Bounds on the spread of a 7σg hole in As₂

As₂ has a bond of 2.10 Å along z. Ĥ is the Coulomb Hamiltonian of 10 electrons (56 more are frozen) in 8 orbitals: 7σg² 7σu² 8σg² 4πu⁴ of Hartree–Fock (RHF) in cc-pVTZ, and the 3 virtual combinations closest to the STO-3G space. Its rounded integrals define a finite-basis problem, not the continuum one. Energies are in eV, with totals counted from E(RHF) = −4468.493 Eh. The Fock levels are 7σg −23.41, 7σu −16.53, 8σg −10.31, 4πu −9.29, 4πg 1.88 and 8σu 9.61. Percentages are uncertified weights of vectors in excitations i → a of the RHF determinant (only the largest are listed).

ψ is the lowest of 176 ¹Ag states (in D₂h). An electron is suddenly removed from 7σg. Bound the probability F(t) that the ion is left less than t above ψ, from k Lanczos steps on the normalized hole state. Their diagonal and off-diagonal elements a_k and b_k are fixed by its first 2k energy moments (ψ comes from an untimed, verified diagonalization). Bounds are rounded outwards. Widths are taken from the printed bounds; other table entries, intermediate steps and diagnostics use unrounded values.

The 7σg spin orbital has occupation 0.9963, and its hole spreads over 308 ²Ag states with mean a₁ = 23.414, against Koopmans' 23.41. The variance, b₁² = 3.986², is 52% 7σu 4πu → 4πg, 18% 7σu 8σg → 8σu and 18% 7σg 7σu → 8σu. By Cantelli, F(19) ≤ 3.986²/(3.986² + 4.414²) ≈ 0.450 and F(31) ≥ 7.586²/(3.986² + 7.586²) ≈ 0.783.

With a₂ = 27.085 and b₂ = 8.726, the orthonormal polynomials at t = 25 are p₁ = 1.586/3.986 = 0.3979 and p₂ = (−2.085×0.3979 − 3.986)/8.726 = −0.5519. So a line at 25 can hold at most 1/(1 + 0.3979² + 0.5519²) ≈ 0.684. It does so when the Lanczos matrix is extended to 3×3 with the diagonal element 25 − 8.726×0.3979/(−0.5519) ≈ 31.3, which gives the rounded weights 0.2889 at 18.2, 0.6835 at 25 and 0.0276 at 38.6. By the Chebyshev–Markov–Stieltjes inequalities, its weight below t, without and with that line, encloses the true one: F(25) is in [0.288, 0.973]. No gap is needed.

The chain goes on with (a, b) = (33.6, 10.9), (38.1, 18.8), …, and 32 steps take 5 ms. The table bounds F(t), and its last row the most that any cell of a fine partition of the energy axis can hold:
t | k = 1 | k = 2 | k = 4 | k = 8 | k = 16 | k = 32
19 | [0, 0.450] | [0, 0.393] | [0.001, 0.363] | [0.010, 0.330] | [0.072, 0.281] | [0.228, 0.229]
21 | [0, 0.732] | [0, 0.732] | [0.044, 0.586] | [0.162, 0.433] | [0.232, 0.341] | [0.301, 0.320]
22 | [0, 0.889] | [0.007, 0.850] | [0.085, 0.712] | [0.205, 0.517] | [0.253, 0.406] | [0.315, 0.332]
23 | [0, 0.990] | [0.063, 0.913] | [0.135, 0.835] | [0.235, 0.663] | [0.272, 0.539] | [0.324, 0.351]
24 | [0.021, 1] | [0.168, 0.950] | [0.204, 0.924] | [0.268, 0.853] | [0.311, 0.768] | [0.331, 0.697]
25 | [0.136, 1] | [0.288, 0.973] | [0.310, 0.963] | [0.363, 0.938] | [0.463, 0.898] | [0.694, 0.791]
27 | [0.447, 1] | [0.502, 0.996] | [0.584, 0.986] | [0.706, 0.969] | [0.793, 0.945] | [0.869, 0.911]
31 | [0.783, 1] | [0.790, 1] | [0.863, 0.997] | [0.906, 0.991] | [0.937, 0.981] | [0.962, 0.970]
any one line | ≤ 1 | ≤ 0.87 | ≤ 0.73 | ≤ 0.62 | ≤ 0.50 | ≤ 0.41

Diagonalization (uncertified) finds the main lines 0.21 at 18.44 (46% 7σu 4πu → 4πg), 0.087 at 20.69 (64% 8σg 4πu² → 4πg²), 0.38 at 24.03 (35% 7σg hole) and 0.099 at 25.62 (24% 8σg² 4πu → 4πg 8σu). The widest interval left, at t = 24, is 0.03 eV from the line at 24.03. At k = 32, the moments prove that no state of the ion holds half of the 7σg hole, so the orbital picture fails for it.

For each hole, the same bounds on F at a window's two ends bound the weight in it:
hole | occupation | a₁ | b₁ | k | heaviest Ritz line | window | weight in it
7σg | 0.996 | 23.41 | 3.99 | 32 | 0.400 at 24.07 | 22 to 26 | [0.427, 0.583]
7σu | 0.993 | 16.64 | 4.58 | 32 | 0.597 at 15.21 | 13 to 17 | [0.596, 0.597]
8σg | 0.987 | 10.52 | 3.62 | 32 | 0.962 at 9.88 | 8 to 12 | [0.961, 0.962]
4πu | 0.957 | 9.92 | 2.38 | 32 | 0.987 at 9.66 | 8 to 12 | [0.986, 0.987]